A lower bound worked in full for HBePH with P–H2 at 1.7 Å, (3e, 3o)

The model geometry is planar Cs, with these bond lengths in Å: Be–P 2.06; Be–H1 1.34; P–H2 1.41. Angles: P–Be–H1 180°, H2–P–Be 92°. From there P–H2 is set to 1.7 Å, the pieces moving rigidly. H is the Coulomb Hamiltonian of 3 electrons in the 3 natural orbitals of a ²A″ CASSCF/cc-pVDZ solution, with 9 inner orbitals (8 a′, 1 a″) kept full.

Orbitals (Cs labels; main atomic weights):
1 (a′): σ(P–H2); P 3p 50%, H2 1s 48%
2 (a″): P 3pπ
3 (a′): σ*(P–H2); H2 1s 49%, P 3p 45%

With E_pq = Σ_σ a†_pσ a_qσ, and leaving out the constant energy of the nuclei and inner orbitals, H = Σ h_pq E_pq + ½ Σ (pq|rs)(E_pq E_rs − δ_qr E_ps). The integrals below, rounded to whole millihartrees (mEh), define this finite model, whose lower bounds say nothing about the continuum. Those not related to them by permutation symmetry are zero.
h₁₁ = −1239, h₂₂ = −978, h₃₃ = −844, h₁₃ = −25
(11|11) = 472, (22|22) = 395, (33|33) = 493, (11|22) = 314, (11|33) = 467, (22|33) = 324
(12|12) = 13, (13|13) = 138, (23|23) = 15
(11|13) = 77, (12|23) = −11, (13|22) = −55, (13|33) = 86

Enclose its lowest doublet energy E by a trial state and a certificate short enough to check.

Energy bounds are rounded outwards (lower ones down, upper ones up), and floors on eigenvalues and the certificate's constant are rounded down. Gaps come from the printed energies.

The determinant Φ with occupations |210⟩ has E₀ = 2h₁₁ + h₂₂ + (11|11) + 2(11|22) − (12|12) = −2369. These orthogonal functions have its spin:
E₃₁²Φ/2, with coupling to Φ (13|13) = 138, lies −2h₁₁ + 2h₃₃ − (11|11) + (33|33) − 2(11|22) + 2(22|33) + (12|12) − (23|23) = 829 above it
E₂₁E₃₂Φ, with squared norm 2 and coupling to Φ −h₁₃ − (11|13) + 2(12|23) − (13|22) = −19
On Φ and these, H − E₀ has the lower triangle [0; 138, 829; −19, 5, 699]. The coefficients 1, −0.16, 0.03 give E ≤ −2369 − 23.4965/1.0274 ≤ −2391.86. Full CI, which is numerically exact, gives E ≤ −2392.135, so the correlation energy E₀ − E is 23.135 mEh.

On 3 electrons, H is a sum over pairs of K = (h + h′)/2 + v, where h and h′ act on the pair's two electrons and v is their repulsion. A doublet has on average 1.5 singlet and 1.5 triplet pairs. Each costs at least K's lowest eigenvalue for its spin (the D condition). The normalized pair 11 has 2×(−1239)/2 + 472 = −767.0, and 12 has (−1239 − 978)/2 + 314 ± 13. Here are K's blocks, as rounded lower triangles, each with a floor on its eigenvalues that was proved by exact elimination.
Singlet 11, 13, 22, 33: [−767.0; 91.2, −436.5; 13.0, −15.6, −583.0; 138.0, 103.9, 15.0, −351.0] ≥ −818.6
Singlet 12, 23: [−781.5; −78.5, −572.0] ≥ −807.7
Triplet 12, 23: [−807.5; 56.5, −602.0] ≥ −822.1
Triplet 13: −712.5
So E ≥ −1.5×818.6 − 1.5×822.1 ≥ −2461.1, a gap of 298% of the correlation energy.

Holes give the Q condition. The full shell has the Fock elements F₁₁ = −1239 + 472 + 2×314 − 13 + 2×467 − 138 = 644, F₂₂ = −978 + 395 + 2×314 − 13 + 2×324 − 15 = 665, F₃₃ = −844 + 493 + 2×467 − 138 + 2×324 − 15 = 1078 and F₁₃ = 39, and the energy tr(h + F) = −674. Its 3 holes have −F for h and the same repulsion, and form 1.5 singlet and 1.5 triplet pairs.
Singlet 11, 13, 22, 33: [−172.0; 81.3, −256.0; 13.0, −15.6, −270.0; 138.0, 94.0, 15.0, −585.0] ≥ −639.6
Singlet 12, 23: [−327.5; −85.5, −532.5] ≥ −563.5
Triplet 12, 23: [−353.5; 63.5, −562.5] ≥ −580.3
Triplet 13: −532.0
So E ≥ −674 − 1.5×639.6 − 1.5×580.3 ≥ −2503.9, a gap of 483%.

Subtracting squares first does better. Let γ_pq = ⟨E_pq⟩ and Γ_pq,rs = Σ_στ ⟨a†_pσ a†_qτ a_sτ a_rσ⟩ = Γ_qp,sr = Γ_rs,pq in a real state, so that ⟨H⟩ = Σ h_pq γ_pq + ½ Σ (pr|qs) Γ_pq,rs. ‖B‖² is ⟨B†B⟩ summed over any spin components, P†_pq = a†_p↑a†_q↓ + a†_q↑a†_p↓ (one term if p = q), and σ_pq = a†_p σ a_q with Pauli's matrices.
s₁ = ‖P†₁₃ + 0.85P†₁₁ + 0.14P†₃₃‖² = 2.7421 − 1.7225γ₁₁ − 1.0196γ₃₃ − 1.98γ₁₃ + 0.36125Γ₁₁,₁₁ + Γ₁₃,₁₃ + Γ₁₃,₃₁ + 0.0098Γ₃₃,₃₃ + 1.7Γ₁₁,₁₃ + 0.119Γ₁₁,₃₃ + 0.28Γ₁₃,₃₃
s₂ = ‖σ₁₃ − 0.16σ₃₁ + 0.06σ₂₂‖² = 0.0768γ₁₁ + 0.0108γ₂₂ + 3γ₃₃ − 2.0512Γ₁₃,₁₃ − 1.0256Γ₁₃,₃₁ − 0.0108Γ₂₂,₂₂ + 0.96Γ₁₁,₃₃ − 0.2016Γ₁₂,₂₃ − 0.1008Γ₁₂,₃₂
s₃ = ‖P†₂₂ + 0.21P†₁₁‖² = 1.0441 − 0.0441γ₁₁ − γ₂₂ + 0.02205Γ₁₁,₁₁ + 0.5Γ₂₂,₂₂ + 0.21Γ₁₁,₂₂

In ⟨H⟩ − 124.9s₁ − 109s₂ − 47s₃, these coefficients change:
constant: −2.7421×124.9 − 1.0441×47 ≥ −391.57
γ₁₁: −1239 + 1.7225×124.9 − 0.0768×109 + 0.0441×47 ≈ −1030.16
γ₂₂: −978 − 0.0108×109 + 47 ≈ −932.18
γ₃₃: −844 + 1.0196×124.9 − 3×109 ≈ −1043.65
γ₁₃: −50 + 1.98×124.9 ≈ 197.3
Γ₁₁,₁₁: 236 − 0.36125×124.9 − 0.02205×47 ≈ 189.84
Γ₁₃,₁₃: 467 − 124.9 + 2.0512×109 ≈ 565.68
Γ₁₃,₃₁: 138 − 124.9 + 1.0256×109 ≈ 124.89
Γ₂₂,₂₂: 197.5 + 0.0108×109 − 0.5×47 ≈ 175.18
Γ₃₃,₃₃: 246.5 − 0.0098×124.9 ≈ 245.28
Γ₁₁,₁₃: 154 − 1.7×124.9 = −58.33
Γ₁₁,₂₂: 13 − 0.21×47 = 3.13
Γ₁₁,₃₃: 138 − 0.119×124.9 − 0.96×109 ≈ 18.5
Γ₁₂,₂₃: −22 + 0.2016×109 ≈ −0.03
Γ₁₂,₃₂: −110 + 0.1008×109 ≈ −99.01
Γ₁₃,₃₃: 172 − 0.28×124.9 ≈ 137.03
Sharing each, unrounded, among its equal moments gives new integrals, and a new K.
Singlet 11, 13, 22, 33: [−650.47; 28.51, −346.33; 3.13, −15.56, −581.82; 18.50, 166.65, 15.00, −553.10] ≥ −654.18
Singlet 12, 23: [−654.17; −0.19, −648.91] ≥ −654.18
Triplet 12, 23: [−680.17; 0.17, −678.91] ≥ −680.20
Triplet 13: at least −596.12
So E ≥ −391.57 − 1.5×654.18 − 1.5×680.20 = −2393.14, a gap of 4.3%, and with the short trial state −2393.14 ≤ E ≤ −2391.86.

What each square buys, with the weights optimized afresh each time:
square | E ≥ with those up to it | E ≥ with all but it
s₁ | −2409.6 | −2458.4
s₂ | −2406.9 | −2409.6
s₃ | −2393.2 | −2406.9

A semidefinite program over all squares of aa, a†a† and a†a (DQG) certifies −2392.366 (a gap of 1.0%, in 0.01 s). Adding T1 and T2′, the sums of two squares of cubic operators whose three-electron terms cancel, gives −2392.136 (exact but for rounding).